Ground state of 10 particles with the Coulomb repulsion 1/r on an oblate spheroid

10 identical classical particles lie on the spheroid ρ² + (z/0.5)² = 1 (ρ is the distance from the z axis). Each of the 45 pairs adds v = 1/r, with r the straight-line distance. Enclose the lowest energy E₀ over all configurations.

Bounds, including the cost of any other n, are rounded outwards (lower ones down, upper ones up). Gaps come from the printed bounds.

The tangent in r² at r = 1.49 gives v ≥ 1.0067 − 0.15116r² (rounded outwards). All points lie in a ball of squared radius 1, so Σ_pairs r² ≤ 100, and E₀ ≥ 30.18. A regular 10-gon at ρ = 1 has the distances 0.618, 1.176, 1.618, 1.902, 2. Unrounded, they give v = 1.6180, 0.85065, 0.61803, 0.52573, 0.50000, so E₀ ≤ 38.625.

The best of 600 numerical descents (point group D8h), with its particles grouped by place on the meridian, and with distances and energies from the unrounded positions:
particles | ρ | z | azimuths φ (°) | nearest r | Σv within
1 | 0 | 0.5 | – | 1 | 0
8 | 1 | 0 | 0 45 90 135 180 225 270 315 | 0.765 | 22.43893
1 | 0 | −0.5 | – | 1 | 0
Pairs between rows add 7.15542 (1 with 2), 1.00000 (1 with 3), 7.15542 (2 with 3). The total, verified and rounded up, gives E₀ ≤ 37.7498.

Let K(x, x′) = Σ_m K_m(s, s′) cos m(φ − φ′), s being the place on the meridian. If each K_m is a positive semidefinite form in a few functions of s, then Σ_ij K, with i = j included, is a sum of squares. Subtracting it and sharing the one-body terms among the pairs gives E₀ ≥ 45 min [v − 2K(x, x′) + W(x) + W(x′)] with W = −K(x, x)/9. With functions adapted to the trial configuration above, a semidefinite program picks K at sampled positions, and the minimum is then bounded rigorously on small cells that cover all positions. Its dual, the relaxed optimum, is a pair distribution that no configuration need have. The table gives its (uncertified) particle count and mean z in zones cut midway between the rows above, omitting zones with under 0.01 and merging neighbours whose means nearly coincide. Gaps are relative to 10a|v′(a)| = 13.1, with a = 0.765 the median nearest distance.
functions for m = 0, 1, … | relaxed optimum | lower bound | gap | seconds
3 1 1 | 10 at ≈0 | 33.96 | 29% | 6.7
4 2 1 1 1 | 0.54 at 0.49, 8.93 at ≈0, 0.53 at −0.49 | 36.920 | 6.3% | 7.1
6 4 3 2 1 1 | 0.75 at 0.5, 8.5 at ≈0, 0.75 at −0.5 | 37.637 | 0.86% | 9.0
8 6 5 4 3 2 1 1 1 | 0.96 at 0.5, 8.08 at ≈0, 0.96 at −0.5 | 37.7473 | 0.019% | 8.7
11 8 7 6 5 5 4 3 3 2 1 1 | 0.98 at 0.5, 8.05 at ≈0, 0.97 at −0.5 | 37.7479 | 0.015% | 9.3

A harmonic costs nothing on a thin ring where its own sum vanishes. On the trial's largest row, the unrounded angles give Σ_ij cos m(φ − φ′) = 0, 0, 0, 0, 0, 0, 0, 64, 0, 0, 0 for m = 1 to 11. Of the best kernel's gap of 0.0019 (with shares from unrounded values), 22% is the trial's Σ_ij K, led by m = 0 (22%). Passing from sampled positions to whole cells loses 69%, and the rest is pairs above the minimum.

The number n of particles with |z| < 0.5 cos(3π/16) ≈ 0.416 is 8 in the trial and 8.05 in the best kernel's relaxed optimum. Once n is fixed, pairs with two, one or no particles there can have separate minima. For n = 8 a new kernel gives 28 × 0.8334878 + 16 × 0.8465357 + 1 × 0.8656308 ≥ 37.7478. One more kernel is made for n = 0 to 7 together and one for n = 9 to 10 together (31 s in all), and each n takes the best bound from any kernel, the earlier ones included:
n | E, at least
0 to 5 | 39.1706
6 | 38.7242
7 | 38.2347
8 | 37.7479
9 | 37.8782
10 | 37.9238
Every ground state thus has n = 8, and any other n costs at least 0.12 more. In all, 37.7479 ≤ E₀ ≤ 37.7498, a gap of 0.015% against the tangent's 58%.